Conditions for an energy difference from 2-RDM bounds: 5 electrons in 4 orbitals of CoFH₃²⁻ with its Co–F bond stretched to 2.45 Å

CoFH₃²⁻, tetrahedral at the metal, with its Co–F bond stretched from 1.87 to 2.45 Å. We keep 5 electrons in 4 localized ROHF/def2-SVP orbitals of the doublet, and freeze the other 36. Filled in the mean field: 1 = d(Co), 2 = d′(Co). Half filled: 3 = d′′(Co). Empty: 4 = d′′′(Co).

H = Σ h_pq E_pq + ½ Σ (pq|rs)(E_pq E_rs − δ_qr E_ps), where E_pq = a_p†a_q + b_p†b_q, and a and b annihilate up and down electrons. Our bounds are for this finite model, defined by these rounded integrals, with h_pq = h_qp, (pq|rs) = (qp|rs) = (rs|pq) and all others zero. All energies are in millihartree.
h11 = −3695, h22 = −3684, h33 = −3539, h44 = −3499, h13 = −39, h24 = −18
(11|11) = 964, (11|22) = 884, (11|33) = 854, (11|44) = 882, (22|22) = 955, (22|33) = 884, (22|44) = 848, (33|33) = 914, (33|44) = 818, (44|44) = 882
(12|12) = 38, (13|13) = 39, (14|14) = 20, (23|23) = 25, (24|24) = 35, (34|34) = 38
(11|13) = −1, (11|24) = 4, (22|13) = 16, (22|24) = 2, (33|13) = −1, (33|24) = 5, (44|13) = 1, (44|24) = 2
(12|14) = −1, (12|23) = −9, (12|34) = −3, (13|24) = 3, (14|23) = 1, (14|34) = −1, (23|34) = −1

Let Δ be the energy of the lowest singlet with 4 electrons less that of the lowest doublet with 5, which is an ionization energy within these orbitals. The difference of two lower bounds only estimates Δ. A rigorous window takes each lower bound against the other state's upper bound, so its width is the sum of the two gaps. Which conditions narrow it? The variational 2-RDM (two-electron reduced density matrix) lower bound, or bootstrap, is a semidefinite program. Its unknowns are the one- and two-body moments (expectation values), and it minimizes ⟨H⟩ under conditions that the true state meets. The moments that it finds, the minimizer, need not be those of any state. They can be taken real, and averaged over spin rotations and the changes of orbitals' signs that leave H unchanged. For an open shell, averaging over rotations makes the program smaller but the bound weaker. We start with the sum rules ⟨N⟩ = 5, ⟨E_pq N⟩ = 5⟨E_pq⟩ and ⟨S²⟩ = ¾ for the doublet, or ⟨N⟩ = 4, ⟨E_pq N⟩ = 4⟨E_pq⟩ and ⟨S²⟩ = 0 for the singlet, and with ⟨O†O⟩ ≥ 0 for every O that removes two electrons (the P condition), adds two (Q) or moves one (G). At each step we try further conditions, going on to larger ones, up to a limit, if none gains much. We shortlist them by their results, and from that list keep for both states the cheapest that narrows the window at least nine tenths as much as the best. Where a cost differs between the states we give the larger.

For orbital 1, say, α1 = a1†a1, β1 = b1†b1, α1′ = 1 − α1, n1 = E11, m1 = 2 − n1, q1 = n1 − 1, S1 is its spin, and z1, s1 and d1 project on zero, single and double occupation. Numbers are computed in floating point unless they are called proved. Proved bounds are rounded outwards. Unproved energies and gains can be off by 1 in their last digit, as we round them so that they add up. Working uses the printed numbers, an expectation value given without working uses the unrounded moments, and a 0 may be a small number rounded.

The upper bounds come from trial states. Their main configurations are given as the number of electrons in each orbital, with their weights rounded down.
With 5 electrons, the lowest doublet eigenvector is at −9514.648, with 2210 95.2%, 2012 2.7%, 0212 1.5%, 1022 0.28%, 2111 0.09%, 1121 0.02%.
With 4 electrons, the lowest singlet eigenvector is at −9391.638, with 2200 95.4%, 2020 1.6%, 0220 1.1%, 2002 0.68%, 0202 0.53%, 2101 0.41%.
They put Δ at 123.010.

Step 1. P, Q and G leave gaps of 3.972 and 5.669. So the difference of the two lower bounds has an error of −1.697, and the window on Δ has width 9.641.

We look at the doublet. We show a few of the moments, rounded, in units of 10⁻⁴. We mostly pick ones that differ a lot from the trial state's, or that a test below depends on.
moment | meaning | trial state | minimizer
m1 | holes in d(Co) | 345 | 1199
m2 | holes in d′(Co) | 620 | 1825
n4 | electrons in d′′′(Co) | 933 | 2353
s3 | d′′(Co) singly occupied | 9967 | 9029
q3n4 | excess electrons in d′′(Co) times electrons in d′′′(Co) | 59 | 1329
E42² | a pair from d′(Co) to d′′′(Co) | −3257 | −5101
E43² | a pair from d′′(Co) to d′′′(Co) | −1 | −1286
Against the trial state, the minimizer changes the terms of H that move no electrons by +9.34. Among the others, it saves most on moving a pair from d′(Co) to d′′′(Co) (−6.45), then a pair from d′′(Co) to d′′′(Co) (−4.88), then an electron from d(Co) to d′′(Co) (−2.50).

To find the numbered tests, we scan thousands of simple inequalities at the minimizer, and pick a few that it breaks, favouring short ones with a large estimated gain.

(1) An orbital that is empty or doubly occupied acts as a spin ½ (Anderson's pseudospin), which adding a pair flips. W = ¼[(n3 − 1)(n4 − 1) − (E34² + E43²)] is a product of the pseudospins of d′′(Co) and d′′′(Co). It is ¼ or −¾ if neither is singly occupied, and otherwise 0. So W ≤ ¼(1 − s3).
⟨¼(1 − s3) − W⟩ = ⟨¼ + ¼ q3 − ¼ s3 − ¼ q3n4 + ½ E43²⟩ = 2500 + ¼(671) − ¼(9029) − ¼(1329) + ½(−1286) ≈ −565, which is impossible. The trial state gives 1.

We look at the singlet.
moment | meaning | trial state | minimizer
m1m2 | holes in d(Co) times holes in d′(Co) | 55 | 2150
m1n4 | holes in d(Co) times electrons in d′′′(Co) | 268 | 2154
n3n4 | electrons in d′′(Co) times electrons in d′′′(Co) | 55 | 2150
E31² | a pair from d(Co) to d′′(Co) | −2130 | −4488
E42² | a pair from d′(Co) to d′′′(Co) | −1684 | −4453
Against the trial state, the minimizer changes the terms of H that move no electrons by +7.03. Among the others, it saves most on moving a pair from d′(Co) to d′′′(Co) (−9.69), then a pair from d(Co) to d′′(Co) (−9.20).

Erdahl's T1 condition is ⟨O†O + OO†⟩ ≥ 0 for any sum O of products of three annihilators. The three-body terms cancel.
(2) This tests the amplitude for moving a pair from d′(Co) to d′′′(Co) with the T1 operators u = a1a4b4 and v = a1a2b2, writing (u,v) for ⟨u†v + vu†⟩.
(u,u) = ⟨α1α4β4 + α1′α4′β4′⟩ = ⟨½ m1 + d4 − ½ m1n4⟩ = ½(1093) + 530 − ½(2154) = −0.5, which is already impossible
(v,v) = ⟨α1α2β2 + α1′α2′β2′⟩ = ⟨1 − ½ m1 − m2 + z2 + ½ m1m2⟩ = 10000 − ½(1093) − 1114 + 530 + ½(2150) = 9944.5
(u,v) = ⟨a4†b4†b2a2⟩ = ⟨½ E42²⟩ = ½(−4453) = −2226.5
For O = 7u + v, (O,O) = 49(−0.5) + 9944.5 + 14(−2226.5) = −21251, which is impossible. The trial state gives 6577.

T2 is like T1, but for products of a creator followed by two annihilators. T2′ extends T2 by letting each of its two squares add its own single annihilators, on any of the same orbitals, to O. Braces limit O to some orbitals. We can ask that a few orbitals have a positive reduced density matrix, with only the electron numbers and spins that the other orbitals can complete. Its higher moments are new unknowns, shared with any other condition on those orbitals.
A condition's cost is its number of Lagrange multipliers: one for an equation or inequality, and r(r + 1)/2 for each spin block with r rows, which makes 424 for P, Q and G. Its gain is the rise in the bound when we add it and solve again.
To search for good orbitals for a type of condition, we estimate the gains of many choices for one state, solve with up to three of the most promising, and list the best for that state. Other candidates may just take the orbitals of a numbered test. In all we solve with 11 conditions, and list 6.
condition | cost | doublet's gain | singlet's gain | error | width
(1) alone | 1 | 1.493 | 0.000 | −3.190 | 8.148
(2) for every choice of orbitals | 24 | 0.054 | 3.331 | +1.580 | 6.256
T1 on {1,3,4} | 37 | 0.213 | 3.597 | +1.687 | 5.831
density matrix of {2,3,4} | 78 | 3.340 | 4.442 | −0.595 | 1.859
density matrix of {1,3,4} | 78 | 1.898 | 4.621 | +1.026 | 3.122
T2′ on {1,3} | 81 | 0.000 | 0.001 | −1.696 | 9.640
We keep the density matrix of {2,3,4}, and the gaps become 0.632 and 1.227.

Step 2. The singlet has the larger gap.
moment | meaning | trial state | minimizer
m1m2 | holes in d(Co) times holes in d′(Co) | 55 | 746
n3n4 | electrons in d′′(Co) times electrons in d′′′(Co) | 55 | 760
E31 | an electron from d(Co) to d′′(Co) | 16 | −6
E31² | a pair from d(Co) to d′′(Co) | −2130 | −2597
E12E32 | electrons from d′(Co) to d(Co) and from d′(Co) to d′′(Co) | 16 | 155

The negative eigenvalues of the whole T1 matrix, over spin orbitals, add up to −938 in those units, with most weight on products of the orbitals 134 (15%), 123 (15%), 233 (12%) and 114 (10%). Those of T2 add up to −5203, led by 3†14 (9%), 1†23 (9%), 2†13 (8%) and 3†24 (6%).

(3) This tests the amplitude for moving a pair from d′(Co) to d′′(Co) with the T2 operators u = b3†a2a3, v = b2†a1a3 and w = b3†a1a2.
(u,u) = ⟨α2α3β3′ + α2′α3′β3⟩ = ⟨½ n3 − d3 + ⅔ S2·S3⟩ = 30
(v,v) = ⟨α1β2′α3 + α1′β2α3′⟩ = ⟨½ m1 − ¼ m1m2 − ¼ m1n3 + ¼ m2n3 + ⅓ S1·S2 + ⅓ S1·S3 + ⅓ S2·S3⟩ = 138
(w,w) = ⟨α1α2β3′ + α1′α2′β3⟩ = ⟨1 − ½ m1 − ½ m2 − ½ n3 + ¼ m1m2 + ¼ m1n3 + ¼ m2n3 + ⅓ S1·S2 + ⅓ S1·S3 + ⅓ S2·S3⟩ = 9648
(u,v) = ⟨−a1†b3†b2a2⟩ = ⟨−½ E12E32⟩ = −78
(u,w) = ⟨−a3†a1 + a3†a1α2′ + a3†a1β3⟩ = ⟨−½ E31 + ½ E31n3 + ⅙ E31m2 + ⅙ E32E21⟩ = 142
(v,w) = ⟨−a3†b3†b2a2⟩ = ⟨−½ E32²⟩ = 1079
For O = 9u + 8v − w, (O,O) = 81(30) + 64(138) + 9648 + 144(−78) − 18(142) − 16(1079) = −10142, which is impossible. The trial state gives 2211. Mixing in 10142/12353 ≈ 82% of the trial state would repair it, so alone it can close at most that much of the gap.

Three sets in braces give the orbitals for each of O's three factors. Doublet or quartet limits O to that spin.
We solve with 13 conditions, and list 6.
condition | cost | doublet's gain | singlet's gain | error | width
(3) alone | 1 | 0.000 | 0.189 | −0.406 | 1.670
doublet T1 on {4}{1,3}{1,3} | 10 | 0.016 | 0.288 | −0.323 | 1.555
T1 on {4}{1,3}{1,3} | 11 | 0.016 | 0.288 | −0.323 | 1.555
T1 on {1,2,3} | 37 | 0.000 | 0.367 | −0.228 | 1.492
T1 on {4}{1,3}{1,2,3,4} | 61 | 0.097 | 0.345 | −0.347 | 1.417
T2′ on {1,3} | 81 | 0.000 | 0.010 | −0.585 | 1.849
We keep T1 on {4}{1,3}{1,2,3,4}, and the gaps become 0.535 and 0.882.

Step 3. The singlet has the larger gap.
moment | meaning | trial state | minimizer
m1m2 | holes in d(Co) times holes in d′(Co) | 55 | 455
n3n4 | electrons in d′′(Co) times electrons in d′′′(Co) | 55 | 460
E31 | an electron from d(Co) to d′′(Co) | 16 | 21
E42² | a pair from d′(Co) to d′′′(Co) | −1684 | −1894
E12E32 | electrons from d′(Co) to d(Co) and from d′(Co) to d′′(Co) | 16 | 126

(4) This tests the amplitude for moving a pair from d′(Co) to d′′(Co) with the T2 operators u = b1†a1a2, v = b2†a1a3 and w = b3†a1a2.
(u,u) = ⟨α1β1′α2 + α1′β1α2′⟩ = ⟨½ m1 − z1 + ⅔ S1·S2⟩ = 25
(v,v) = ⟨α1β2′α3 + α1′β2α3′⟩ = ⟨½ m1 − ¼ m1m2 − ¼ m1n3 + ¼ m2n3 + ⅓ S1·S2 + ⅓ S1·S3 + ⅓ S2·S3⟩ = 184
(w,w) = ⟨α1α2β3′ + α1′α2′β3⟩ = ⟨1 − ½ m1 − ½ m2 − ½ n3 + ¼ m1m2 + ¼ m1n3 + ¼ m2n3 + ⅓ S1·S2 + ⅓ S1·S3 + ⅓ S2·S3⟩ = 9591
(u,v) = ⟨−a3†b1†b2a2⟩ = ⟨−½ E12E32⟩ = −63
(u,w) = ⟨−b3†b1 + b3†b1α1′ + b3†b1α2′⟩ = ⟨−½ E31 + ½ E31m1 + ⅓ E31m2 − ⅙ E32E21⟩ = 81
(v,w) = ⟨−a3†b3†b2a2⟩ = ⟨−½ E32²⟩ = 1213
For O = 10u + 8v − w, (O,O) = 100(25) + 64(184) + 9591 + 160(−63) − 20(81) − 16(1213) = −7241, which is impossible. The trial state gives 2138.

We solve with 11 conditions, and list 5.
condition | cost | doublet's gain | singlet's gain | error | width
T1 on {1,2} | 3 | 0.000 | 0.000 | −0.347 | 1.417
T1 on {1,3}{2,3}{2,3} | 22 | 0.000 | 0.006 | −0.341 | 1.411
(4) for every choice of orbitals | 24 | 0.000 | 0.182 | −0.165 | 1.235
density matrix of {1,2,3} | 78 | 0.231 | 0.742 | +0.164 | 0.444
T2′ on {1,2} | 81 | 0.000 | 0.000 | −0.347 | 1.417
We keep the density matrix of {1,2,3}, and the gaps become 0.304 and 0.140.

For comparison, P, Q and G would leave 0.832 and 0.812 with all of T1 at a cost of 220, or 0.265 and 0.337 with all of T2′ at a cost of 2928.

For the member of the multiplet with Sz = S, which S₊ annihilates, instead of the average over rotations, P, Q and G alone would cost 1156 and leave an energy gap of 1.288 for the doublet.

For the conditions that we kept, the Lagrange multipliers write H as a constant plus terms with nonnegative expectation values (a sum-of-squares certificate, too long to print). Rounding them and the trial states, checking in exact arithmetic and rounding the result outwards proves −9514.952 ≤ E(doublet) ≤ −9514.648 and −9391.778 ≤ E(singlet) ≤ −9391.637.
So 122.870 ≤ Δ ≤ 123.315.